Five protons in the 0h9/2 shell with a schematic force: bounds on the ground state

Five protons occupy one j = 9/2 orbit, a finite basis of 10 states. In MeV,
H = −n₀ + 3 n₂ − 3 n₄ + 3 n₈,
where n_J counts the pairs of angular momentum J = 0, 2, …, 8. Bound E, the lowest of the 20 levels with any total spin I.

After allowing for any numerical error, bounds are rounded outwards (lower ones down, upper ones up), and the certificate's collected terms down. Gaps and percentages come from the printed numbers.

⟨H⟩ depends only on the mean n_J ≥ 0, so minimizing it under any conditions that every state obeys bounds E from below. There are 5·4/2 = 10 pairs, so E ≥ 10·(−3) = −30. That minimum has n₄ = 10.

The square of the rank-k multipole operator (k = 1, …, 9) can't be negative. Recoupled into pairs, it is G_k = 5 + 2 Σ R_k(J) n_J ≥ 0, with R_k(J) = −10{9/2 9/2 J; 9/2 9/2 k} (a 6j symbol). With v particles unpaired (the seniority), the quasi-spin Casimir gives n₀ = (5 − v)(7 − v)/20. The levels divide into 1 with v = 1, 9 with v = 3 and 10 with v = 5, so n₀ ≤ 6/5.

Of these 10 inequalities the minimum violates four. Each step imposes the violated one that raises the bound most. Bounds come from the unrounded minima.
1. G₁ = 5 − (198 n₀ + 174 n₂ + 118 n₄ + 30 n₆ − 90 n₈)/99 is −6.92 there. Imposing G₁ ≥ 0 gives E ≥ −10.25, at n₄ ≈ 6.71 and n₈ ≈ 3.29. In its place, G₈ (which was −3.7) would give −27.44, G₄ (which was −3.2) would give −27.76 and G₇ (which was −0.16) would give −29.36.
2. G₈ = 5 + (4862 n₀ − 884 n₂ − 2108 n₄ − 425 n₆ − 15 n₈)/2431 is −0.84 there. Imposing G₈ ≥ 0 gives E ≥ −9.12, at n₀ ≈ 0.261, n₄ ≈ 6.34 and n₈ ≈ 3.39. In its place, G₄ (which was −3.3) would give −9.29.
3. G₄ = 5 + (2574 n₀ + 39 n₂ − 1051 n₄ + 984 n₆ − 1116 n₈)/1287 is −2.60 there. Imposing G₄ ≥ 0 gives E ≥ −9.08, at n₀ ≈ 0.0586, n₄ ≈ 5.48, n₆ ≈ 1.98 and n₈ ≈ 2.48.
Now all 10 hold. For a certificate, subtract the conditions with rounded multipliers, collect terms, and give all 10 pairs the lowest coefficient:
H ≥ H − 2.31 G₁ − 1.33 G₈ − 0.015 G₄
≥ −18.2750 + 0.9300 n₀ + 7.5431 n₂ + 0.9188 n₄ + 0.9210 n₆ + 0.9212 n₈
≥ −18.2750 + 10·0.9188 ≥ −9.09. The unrounded certificate, which isn't printed, proves the stronger −9.08.
Leaving out one group at a time, the linear program falls to −26.60 without the odd-rank G_k and to −10.25 without the even-rank G_k, and can spare seniority.

Trial states in this sector bound E from above. The one of seniority 1, with n_J ≈ 1.20, 1.00, 1.80, 2.60, 3.40, gives E ≤ 6.61. The best vector in 20 determinants (8 ms), with n_J ≈ 0.14, 0.63, 3.71, 2.64, 2.88, gives E ≤ −0.72. The best vector's excess of 8.37 MeV over −9.09 comes from the certificate's terms (multiplier times value in the unrounded state), led by 6.6243·0.634 for n₂ (50%), 2.31·1.00 for G₁ (28%) and 1.33·1.36 for G₈ (22%).

For O of the form a†a†a† (T1) or a†a†a (T2), the three-body terms of O†O + OO† ≥ 0 cancel, which leaves 22 matrix conditions on the n_J, of size ≤ 5. Step 3 violates twelve, above all T2 at rank 9/2. That one implies 71 n₀ + 8 n₂ − 8 n₄ + 12 n₆ − 2 n₈ ≥ 0, where step 3 has −21, and this cut alone gives −8.65. With all 22, a minimum (uncertified) has n_J ≈ 0.24, 0.47, 4.09, 2.50, 2.70.
conditions | E ≥ | gap | time
sum rules | −30.00 | 320% | <1 ms
linear program | −9.08 | 91% | <1 ms
+ T1 | −3.25 | 28% | 20 ms
+ T2 | −2.97 | 25% | 40 ms
Gaps to the upper bound are shares of the 9.16 MeV of binding below 8.44, the mean energy of all states. So −2.97 ≤ E ≤ −0.72 MeV, with the lower bound from the T2 row, whose own certificate isn't printed.

At fixed I, Σ J(J + 1) n_J is fixed too, and each spin gets its own two lower bounds and upper bound. Here are eight of them.
I | levels | linear program | + T1, T2 | E ≤
1/2 | 1 | −9.00 | 4.41 | 4.42
3/2 | 1 | −7.45 | −1.09 | 2.96
5/2 | 2 | −8.26 | −2.61 | 3.09
7/2 | 2 | −7.46 | −2.67 | 0.13
9/2 | 3 | −6.42 | −1.74 | −0.72
11/2 | 2 | −5.15 | −0.60 | 8.92
13/2 | 2 | −3.65 | 0.75 | 2.61
15/2 | 2 | −1.91 | 2.31 | 3.24
The ground state lies at or below −0.72. Run on all 12 possible spins, listed or not, the linear program leaves I ≤ 15/2 for it, the least bound among the rest being 0.05 at I = 17/2. Adding T1 and T2 leaves 3/2 ≤ I ≤ 9/2, the least bound among the rest being −0.60 at I = 11/2. The least of all the spins' bounds, at I = 7/2, sharpens the result to E ≥ −2.67 MeV.